Diffusion coefficient of an exclusion process with neighbour-dependent hopping

Each site of an infinite chain is empty (0) or holds a particle (1). Strings of adjacent sites change at these rates:
0100 ⇌ 0010: 10 both ways
1101 ⇌ 1011: 1 both ways
In equilibrium the sites are independent, and 0, 1 have probabilities 1/4, 3/4. Particles are conserved, so there is no gap: if nothing else is conserved, hydrodynamics predicts that a wave of small wave number k relaxes at the rate Dk². Bound the Green–Kubo coefficient D.

Bounds are rounded outwards (lower ones down, upper ones up). Percentages come from the printed bounds, and the one after “at least” is rounded down.

The density is 3/4, and the particle number's variance per site is χ = 3/16. By the Varadhan–Spohn formula, Dχ is the infimum of ΣPc(d + δG)². The sum is over the forward moves, of probability P, rate c and particle displacement d, and δG is the change in any weighted count G of local patterns. G = 0 gives Dχ ≤ (3/256)(10) + (27/256) = 57/256, so D ≤ 19/16.

Upper bounds. Let N count a pattern, with * for any site. Scaling one count optimally removes b²/A, where b = ΣPc·d·δG and A = ΣPc·δG². For G = N(1*11) − N(11*1), the flux Pc, in units of 1/65536, splits by (d, δG) as (1, 0): 7545, (1, 1): 4590, (1, 2): 2457. The distinct gains from a pattern of up to 4 sites that contains no 0, alone or less its mirror image:
G | b | A | D ≤
N(1*11) | 297/4096 | 837/8192 | 0.9131
N(1*11) − N(11*1) | 297/2048 | 0.2200 | 0.6777

Lower bounds. Take other reversible rates a, of either sign, on the same moves, such that forward minus backward rates in a window equal h(window less its last site) − h(window less its first). Then ΣPa·δG = 0 for every G, and Cauchy–Schwarz gives Dχ ≥ (ΣPad)²/Σ(Pa²/c).
With each rule padded to 4 sites, take a = −1 for 0100→0010, 1 for 1101→1011. Then h = −[*1*] + [*11] − [1*1] + [11*], where brackets test a pattern. So Dχ ≥ (3/32)²/(273/2560), and D ≥ 40/91.

Optimizing over all patterns, or all such rates, within a window:
sites | independent choices of a | D ≥ | D ≤ | seconds
2 | – | – | 1.188 | 0.01
3 | – | – | 1.188 | <0.01
4 | 1 | 0.4395 | 0.6777 | <0.01
5 | – | – | 0.6058 | 0.01
6 | 1 | 0.4395 | 0.5386 | 0.02
7 | – | – | 0.5096 | 0.1
8 | 2 | 0.4395 | 0.4891 | 0.4
10 | 4 | 0.4395 | – | 1

So 40/91 ≤ D ≤ 0.4891, a width of 10% of the upper bound. The uncorrelated estimate G = 0 is too high by at least 142%. With the same rates at other densities (a on 8 sites, G on 7):
density | bound from G = 0 | D ≥ | D ≤
1/4 | 5.688 | 2.105 | 4.055
1/2 | 2.750 | none | 0.8022
9/10 | 0.9100 | 0.7891 | 0.7932
27/28 | 0.9427 | 0.9271 | 0.9275